Proving the ground-state spin of a C₈H₄ hydrocarbon with one triangle, one square and one pentagon as a site energy varies

The molecule is C₈H₄, with the SMILES C1=CC2=C1C=C1C=C12. Its eight carbons, numbered in that order, have one π orbital each, and the 10 bonds are 1–2–…–8, 1–4, 3–8 and 6–8. The Hamiltonian is H = −t Σ hᵢⱼ + U Σ nᵢ↑nᵢ↓, where hᵢⱼ = Σσ (c†ᵢσ cⱼσ + h.c.) hops along a bond. Here t = 1 and U = 4, so energies are in units of t.

Let H(λ) be this Hamiltonian with the energy of atom 2 lowered by λ. E(S) is the finite model's lowest energy with eight electrons and total spin S. Which spin is lowest at each point of 2 ≤ λ ≤ 5?

Lower bounds are rounded down, intervals where the spin is proved are rounded inwards, and those that contain a crossing outwards. Percentages come from the printed intervals.

Values on a grid prove nothing in between, but each E is a minimum of functions linear in λ, and so is concave. It therefore lies above the chord through any two lower bounds, between their points, and below the straight line ⟨H(λ)⟩ of any one trial state, whose slope is that state's occupation of the shifted sites, with a minus sign. The lower bounds below come from verified Cholesky factorizations (the numbers of multiplets are 1764 for S = 0 and 2352 for S = 1; 17 s in all), and the lines from the lowest state at each point, rounded upwards.

λ | E(0) ≥ | line above E(0) | E(1) ≥ | line above E(1) | other spins ≥
2 | −7.2503 | −4.8508 − 1.1997λ | −6.9721 | −4.4204 − 1.2757λ | −6.0474
3.5 | −9.2819 | −3.8712 − 1.5458λ | −9.2199 | −3.2032 − 1.719λ | −8.1526
3.9 | −9.9224 | −3.4687 − 1.6547λ | −9.9235 | −2.9279 − 1.7937λ | −8.8074
4 | −10.0891 | −3.3697 − 1.6798λ | −10.1036 | −2.8711 − 1.808λ | −8.9763
5 | −11.8705 | −2.5616 − 1.8617λ | −11.9620 | −2.4858 − 1.8952λ | −10.7491

The lines above E(0) from λ = 2 and 3.5 meet at λ ≈ 2.8304, at a height of −8.2464. The nearest rival chord, under E(1), is at −8.2165 there and clears both ends too, so S = 0 on that whole interval. Between λ = 3.5 and 3.9, the chord under E(1) minus the line −3.8712 − 1.5458λ above E(0) goes from 0.0616 to −0.02368, which gives S = 0 from 3.5 up to 3.788. The points were chosen one at a time, each near the middle of a long stretch that was still open. Using every interval's chords and the lines from its two ends, they decide this much:

point added | proved | share of the range left open
2 and 5 | S = 0 on (2, 2.59); S = 1 on (4.75, 5) | 72%
4 | S = 0 on (2, 2.75); S = 1 on (3.97, 5) | 41%
3.5 | S = 0 on (2, 3.83); S = 1 on (3.93, 5) | 3.3%
3.9 | S = 0 on (2, 3.885); S = 1 on (3.896, 5) | 0.37%

The singlet and the triplet cross somewhere in 3.885 ≤ λ ≤ 3.896. At λ = 3.9 their lines' slopes are −1.6547 and −1.7937, so raising λ favours the triplet.